An electron in a disc with a magnetic field: Temple and Lehmann bounds

In effective atomic units, H = ½(−i∇ + A)² acts in the 2D continuum region r < 3, with ψ = 0 at r = 3. The vector potential A_φ = ½r describes a uniform field B = 1. States go as e^(imφ). Enclose E, the second level with m = −1. Levels are counted within that sector.

Bounds, including intermediate ones, are rounded outwards (lower ones down, upper ones up). Gaps and percentages come from the printed numbers.

If E < ρ ≤ E₃, the third level, then (H − E)(H − ρ) ≥ 0. That gives Temple's E ≥ ⟨H⟩ − variance/(ρ − ⟨H⟩) whenever ⟨H⟩ < ρ. Here ½(m/r + A_φ)² = 0.5/r² − 0.5 + 0.125r². Since −0.5 + 0.125r² ≥ −0.5, and the third level without it is at least 5.749, E₃ ≥ 5.249. Rounding down, take ρ = 5.2.

Put r = 3x and write the radial function as r f(x). On 0 < x < 1,
  Hf = [−4x f″ − 12f′ − (36x − 81x³)f]/(72x).
The measure is x³ dx, and f needs f(1) = 0. The first four basis functions are
  f₁ = 1 − x²,  Hf₁ = −1/18 + (13/8)x² − (9/8)x⁴
  f₂ = x² − x⁴,  Hf₂ = −4/9 + (5/6)x² + (13/8)x⁴ − (9/8)x⁶
  f₃ = x⁴ − x⁶,  Hf₃ = −(4/3)x² + (13/6)x⁴ + (13/8)x⁶ − (9/8)x⁸
  f₄ = x⁶ − x⁸,  Hf₄ = −(8/3)x⁴ + (71/18)x⁶ + (13/8)x⁸ − (9/8)x¹⁰
i, j | ⟨fᵢ, fⱼ⟩ | ⟨fᵢ, Hfⱼ⟩ | ⟨Hfᵢ, Hfⱼ⟩
1, 1 | 1/24 | 151/4320 | 11659/207360
1, 2 | 1/60 | 169/8640 | 22081/362880
2, 2 | 1/120 | 121/7560 | 82013/967680
1, 3 | 1/120 | 31/2520 | 34603/580608
2, 3 | 1/210 | 487/40320 | 135617/1451520
3, 3 | 1/336 | 23/2240 | 108677/967680
1, 4 | 1/210 | 1013/120960 | 16781/290304
2, 4 | 1/336 | 557/60480 | 18785/193536
3, 4 | 1/504 | 49/5760 | 49237/399168
4, 4 | 1/720 | 7481/997920 | 83407/591360

The 2×2 secular equation 12096ε² − 53328ε + 30803 = 0 has roots 0.68362 and 3.7252 (rounded up), so E ≤ 3.7252. Lehmann's vector, which maximizes the Temple bound, is near
  f = 2f₁ − f₂ = 2 − 3x² + x⁴,
  Hf = 1/3 + (29/12)x² − (31/8)x⁴ + (9/8)x⁶,
with ⟨H⟩ = 391/546 ≈ 0.71612 and variance 0.09879. Subtracting 0.09879/4.484 ≈ 0.02203 gives E ≥ 0.6940.
The 3×3 secular equation ε³ − 13.33333ε² + 35.54948ε − 18.13180 ≈ 0 has roots 0.66991, 2.7228 and 9.9407 (rounded up), so E ≤ 2.7228. Lehmann's vector is near
  f = 2f₁ − 8f₂ + 5f₃ = 2 − 10x² + 13x⁴ − 5x⁶,
  Hf = 31/9 − (121/12)x² − (53/12)x⁴ + (137/8)x⁶ − (45/8)x⁸,
with ⟨H⟩ = 4517/1620 ≈ 2.7883 and variance 0.7006. Subtracting 0.7006/2.412 ≈ 0.2905 gives E ≥ 2.497.
The 4×4 secular equation ε⁴ − 31.1566ε³ + 227.715ε² − 490.675ε + 235.555 ≈ 0 has roots 0.66936, 2.6209, 6.1964 and 21.671 (rounded up), so E ≤ 2.6209. Lehmann's vector is near
  f = 11f₁ − 54f₂ + 60f₃ − 21f₄ = 11 − 65x² + 114x⁴ − 81x⁶ + 21x⁸,
  Hf = 421/18 − (857/8)x² + (687/8)x⁴ + (905/12)x⁶ − (813/8)x⁸ + (189/8)x¹⁰,
with ⟨H⟩ = 987775/373428 ≈ 2.64516 and variance 0.09946. Subtracting 0.09946/2.555 ≈ 0.03893 gives E ≥ 2.6062.

More polynomials close the gap, which is given relative to Δ = E₃ − E ≈ 3.01:
functions | Ritz upper | Temple with Ritz's vector | Lehmann lower | gap/Δ | seconds
2 | 3.8 | −5.7 | 0.7 | 1.0 | 0.002
3 | 2.73 | 1.74 | 2.50 | 0.076 | 0.003
4 | 2.621 | 2.495 | 2.607 | 0.0047 | 0.004
5 | 2.61429 | 2.60688 | 2.61329 | 3.3e-4 | 0.005
7 | 2.61406590 | 2.61406179 | 2.61406515 | 2.5e-7 | 0.009
9 | 2.614065849526 | 2.614065849093 | 2.614065849455 | 2.4e-11 | 0.01

The lower bound that each floor gives, with four functions (the last is min Hψ/ψ for a polynomial with two nodes):
floor | ρ | Lehmann
potential's minimum | 5.249 | 2.6077
local energy | 5.62 | 2.6127
At ρ = 5.2, raising the lower bound from 2.607 to 2.614065849455 closes 50% of the 4-function gap.

Local-energy bounds on the lowest level at five values of m:
m | lower | upper
1 | 1.6693 | 1.6694
0 | 0.5409 | 0.5410
−1 | 0.6693 | 0.6694
−2 | 0.9095 | 0.9096
−3 | 1.2717 | 1.2718
So E lies above the lowest levels of m = 1, 0, −1, −2 and −3.